Two-electron density-matrix bounds for H₃NO⁺ with N–H1 at 2.1 Å, (9e, 7o)

The model geometry is C3v, with these bond lengths in Å: N–O 1.36; each N–H 1.04. Angle: H1–N–H2 109°. From there N–H1 is set to 2.1 Å, the pieces moving rigidly. H is the Coulomb Hamiltonian of 9 electrons in the 7 natural orbitals of a ²A′ CASSCF/def2-SVP solution, with 4 inner orbitals (3 a′, 1 a″) kept full. This finite model is defined by its integrals in double precision, and its lower bounds say nothing about the continuum.

Orbitals (Cs labels; main atomic weights):
1 (a″): O 2p
2 (a′): O 2s
3 (a′): σ(N–O); O 2p 54%, N 2p 38%
4 (a′): mixed; N 2p 53%, O 2p 36%
5 (a′): nonbonding; H1 1s 75%, O 2p 23%
6 (a′): σ*(N–H1); O 2p 41%, N 2p 36%
7 (a′): σ*(N–O); O 2p 40%, N 2p 39%

The determinant Φ with occupations |2222100⟩ and unpaired spins up lies at −130.3524 hartree. E is H's lowest doublet eigenvalue, in millihartree (mEh) from there, and −E will be called the correlation energy. How closely does each positivity condition bound E, and what does it forbid?

Energy bounds are rounded outwards (lower ones down, upper ones up). The gaps and percentages that follow come from the printed numbers, and are rounded down where marked ≥.

⟨H⟩ is linear in the one- and two-electron density matrices (the moments), so its minimum under conditions that every state obeys is a lower bound, here certified in interval arithmetic. The minimizing moments are called the optimum. With annihilators a, occupations n = a†a and their total N, ⟨B†B⟩ ≥ 0 for any linear combination B of monomials aa (D), a†a† (Q) or a†a (G). For aaa (T1) or a†aa (T2), the three-electron terms cancel in ⟨B†B + BB†⟩ ≥ 0. With S_z = S = 1/2, the sum rules are ⟨X(N↑ − 5)⟩ = ⟨X(N↓ − 4)⟩ = ⟨XS₊⟩ = 0 for X = 1 or a†a. They fix 10 ↑↑, 20 ↑↓ and 6 ↓↓ electron pairs, and 1, 6 and 3 hole pairs. The 1,107 distinct moments fill blocks of these sizes.
operators | A′ | A″
D, Q, ΔS_z = 0 | 37 | 12
D, Q, ΔS_z = ±1 | 15 | 6
G, ΔS_z = 0 | 74 | 24
G, ΔS_z = ±1 | 37 | 12
T1, ΔS_z = ±1/2 | 96 | 51
T1, ΔS_z = ±3/2 | 20 | 15
T2, ΔS_z = ±1/2 | 330 | 160
T2, ΔS_z = ±3/2 | 96 | 51

H couples Φ by V = 118 mEh to a function with occupations |2221110⟩ that lies Δ = 367 above it, so those two alone reach about Δ/2 − √(V² + Δ²/4) = −35. Full CI (280 ²A′ functions) gives a state Ψ with the leading weights |2222100⟩ 0.847, |2221110⟩ 0.059, |2220120⟩ 0.051, |2211111⟩ 0.015, |2202102⟩ 0.0098, |2220210⟩ 0.0041 and occupations 1.997, 1.996, 1.954, 1.805, 1.002, 0.198, 0.048. Ψ proves E ≤ −154.629 and is numerically exact, so a lower bound's gap to that is its own slack. Among cheaper upper bounds, CISD (93 functions) gives −145.5, CISDT (204 functions) gives −149.4 and CISDTQ (269 functions) gives −154.629, with excitations counted by orbital occupations.

In the ladder, Pauli caps each spin orbital at one electron. An eigenvalue is the least value of a condition's mean square over B with coefficients of norm 1, and the last column has those below −10⁻⁵ of the next two conditions, at each optimum.
conditions | E ≥ | gap | gap over −E | seconds | eigenvalues
D | −6630 | 6475.371 | 4188% | 0.5 | Q −3.5, G −16
D+Pauli | −4912 | 4757.371 | 3077% | 0.5 | Q −1.0, G −6.1
DQ | −659 | 504.371 | 326% | 0.4 | G −0.95, T1 −0.34
DG | −199.6 | 44.971 | 29% | 0.7 | Q −0.18, T1 −0.15
DQG | −165.44 | 10.811 | 7.0% | 0.8 | T1 −0.013, T2 −0.021
DQG+T1 | −159.96 | 5.331 | 3.4% | 1.3 | T2 −0.0051
DQG+T2 | −155.285 | 0.656 | 0.42% | 9.3 | T1 −0.00011
DQG+T1+T2 | −155.276 | 0.647 | 0.42% | 9.7 | –

D alone lets orbital 3 [σ(N–O)] hold 3.91 electrons, and Pauli closes 27% of the D gap.

The D+Pauli optimum violates Q, for example on orbitals 2 [O 2s] and 4 [mixed]. For B = a†₂↑a†₄↑, B†B = (1−n₂↑)(1−n₄↑) = 1 − n₂↑ − n₄↑ + n₂↑n₄↑ has the rounded mean 0.000 in Ψ, but −0.820 in that optimum. In all, Q closes 89% of the D+Pauli gap. Imposing this inequality alone gives E ≥ −4897, or 0.4% of the gain from Q. All of Q on these 2 orbitals gives E ≥ −4823, or 2.1% of that gain.

The DQ optimum violates G, for example on orbitals 1 [O 2p], 4 [mixed] and 6 [σ*(N–H1)]. Take B₁ = a†₆↑a₁↓ and B₂ = a†₄↑a₁↓.
rounded mean of | Ψ | DQ
B₁†B₁ = n₁↓(1−n₆↑) = n₁↓ − n₁↓n₆↑ | 0.876 | 0.326
B₂†B₂ = n₁↓(1−n₄↑) = n₁↓ − n₁↓n₄↑ | 0.076 | 0.037
B₁†B₂ = −n₁↓a†₄↑a₆↑ | −0.115 | 0.199
In the last column the cross term's size exceeds the Cauchy–Schwarz limit √(0.326×0.037) = 0.110. For B = B₁ − 2B₂, ⟨B†B⟩ = 0.326 + 4×0.037 − 4×0.199 = −0.322, against 1.640 in Ψ. In all, G closes 98% of the DQ gap. Imposing this 2×2 block alone gains next to nothing. All of G on these 3 orbitals gives E ≥ −657, or 0.4% of the gain from G.

The DG optimum violates Q, for example on orbital 1 [O 2p]. For B = a†₁↑a†₁↓, B†B = (1−n₁↑)(1−n₁↓) = 1 − n₁↑ − n₁↓ + n₁↑n₁↓ has the mean 0.001 in Ψ, but −0.035 in that optimum. In all, Q closes 76% of the DG gap. Imposing this inequality alone gives E ≥ −198.7, or 2.6% of the gain from Q.

The DQG optimum violates T1, for example on orbitals 1 [O 2p], 4 [mixed] and 5 [nonbonding]. Take B₁ = a₅↓a₄↑a₁↓ and B₂ = a₅↓a₅↑a₁↓ (braces are anticommutators).
rounded mean of | Ψ | DQG
{B₁†, B₁} = n₁↓n₄↑n₅↓ + (1−n₁↓)(1−n₄↑)(1−n₅↓) = 1 − n₁↓ − n₄↑ − n₅↓ + n₁↓n₄↑ + n₁↓n₅↓ + n₄↑n₅↓ | 0.043 | 0.034
{B₂†, B₂} = n₁↓n₅↑n₅↓ + (1−n₁↓)(1−n₅↑)(1−n₅↓) | 0.007 | 0.002
{B₁†, B₂} = [n₁↓n₅↓ − (1−n₁↓)(1−n₅↓)]a†₄↑a₅↑ = −(1 − n₁↓ − n₅↓)a†₄↑a₅↑ | 0.013 | 0.018
In the last column the cross term's size exceeds the Cauchy–Schwarz limit √(0.034×0.002) = 0.008. For B = B₁ − 2B₂, ⟨B†B + BB†⟩ = 0.034 + 4×0.002 − 4×0.018 = −0.030, against 0.019 in Ψ. In all, T1 closes 51% of the DQG gap. Imposing this 2×2 block alone gives E ≥ −165.34, or 1.8% of the gain from T1. All of T1 on these 3 orbitals gives E ≥ −165.32, or 2.2% of that gain.

The DQG optimum violates T2, for example on orbitals 4 [mixed], 5 [nonbonding] and 6 [σ*(N–H1)]. Take B₁ = a†₄↑a₆↓a₄↓ and B₂ = a†₅↑a₆↓a₄↓.
rounded mean of | Ψ | DQG
{B₁†, B₁} = (1−n₄↑)n₄↓n₆↓ + n₄↑(1−n₄↓)(1−n₆↓) = n₄↑ − n₄↑n₄↓ − n₄↑n₆↓ + n₄↓n₆↓ | 0.044 | 0.032
{B₂†, B₂} = n₄↓(1−n₅↑)n₆↓ + (1−n₄↓)n₅↑(1−n₆↓) | 0.008 | 0.000
{B₁†, B₂} = −[n₄↓n₆↓ − (1−n₄↓)(1−n₆↓)]a†₅↑a₄↑ = (1 − n₄↓ − n₆↓)a†₅↑a₄↑ | 0.013 | 0.017
In the last column B₂ has a mean square of about zero, which by Cauchy–Schwarz leaves no room for such a cross term. For B = B₁ − 2B₂, ⟨B†B + BB†⟩ = 0.032 + 4×0.000 − 4×0.017 = −0.036, against 0.024 in Ψ. In all, T2 closes 94% of the DQG gap. Imposing this 2×2 block alone gives E ≥ −165.25, or 1.9% of the gain from T2. All of T2 on these 3 orbitals gives E ≥ −164.83, or 6.0% of that gain.

The DQG+T1 optimum violates T2, for example on orbitals 3 [σ(N–O)], 4 [mixed], 6 [σ*(N–H1)] and 7 [σ*(N–O)]. Take B₁ = a†₆↑a₇↓a₄↓ and B₂ = a†₇↑a₇↓a₃↓.
rounded mean of | Ψ | DQG+T1
{B₁†, B₁} = n₄↓(1−n₆↑)n₇↓ + (1−n₄↓)n₆↑(1−n₇↓) = n₆↑ − n₄↓n₆↑ + n₄↓n₇↓ − n₆↑n₇↓ | 0.1073 | 0.1078
{B₂†, B₂} = n₃↓(1−n₇↑)n₇↓ + (1−n₃↓)n₇↑(1−n₇↓) | 0.0022 | 0.0006
{B₁†, B₂} = −[n₇↓ + (1−n₇↓)]a†₄↓a†₇↑a₆↑a₃↓ = −a†₄↓a†₇↑a₆↑a₃↓ | 0.0126 | 0.0132
In the last column the cross term's size exceeds the Cauchy–Schwarz limit √(0.1078×0.0006) = 0.0080. For B = B₁ − 6B₂, ⟨B†B + BB†⟩ = 0.1078 + 36×0.0006 − 12×0.0132 = −0.0290, against 0.0353 in Ψ. In all, T2 closes 88% of the DQG+T1 gap. Imposing this 2×2 block alone gives E ≥ −159.89, or 1.5% of the gain from T2. All of T2 on these 4 orbitals gives E ≥ −159.38, or 12% of that gain.

The optima's moments, here and above, are uncertified. In this selection, n with no arrow counts both spins, and S is an orbital's spin.
rounded mean of | Ψ | DQG+T1+T2 | DQG+T1 | DQG | DQ
n₁ | 1.997 | 1.995 | 1.979 | 1.951 | 1.593
n₂ | 1.996 | 1.996 | 1.994 | 1.994 | 1.976
n₃ | 1.954 | 1.953 | 1.951 | 1.945 | 1.662
n₄ | 1.805 | 1.806 | 1.807 | 1.810 | 1.566
n₅ | 1.002 | 1.003 | 1.007 | 1.013 | 1.141
n₆ | 0.198 | 0.198 | 0.208 | 0.231 | 0.693
n₇ | 0.048 | 0.049 | 0.053 | 0.056 | 0.368
a†₆↑a†₆↓a₄↓a₄↑ | −0.211 | −0.210 | −0.210 | −0.207 | −0.184
a†₇↑a†₇↓a₃↓a₃↑ | −0.111 | −0.113 | −0.113 | −0.119 | −0.301
a†₆↑a†₆↓a₂↓a₂↑ | −0.026 | −0.026 | −0.031 | −0.030 | −0.012
S₄·S₅ | −0.031 | −0.031 | −0.032 | −0.039 | −0.002
S₅·S₆ | −0.028 | −0.029 | −0.031 | −0.038 | −0.021

So −155.276 ≤ E ≤ −154.629. CISD provably holds at least 145.5/165.44 ≥ 87.9% of the correlation energy by DQG, and 145.5/155.276 ≥ 93.7% by DQG+T1+T2.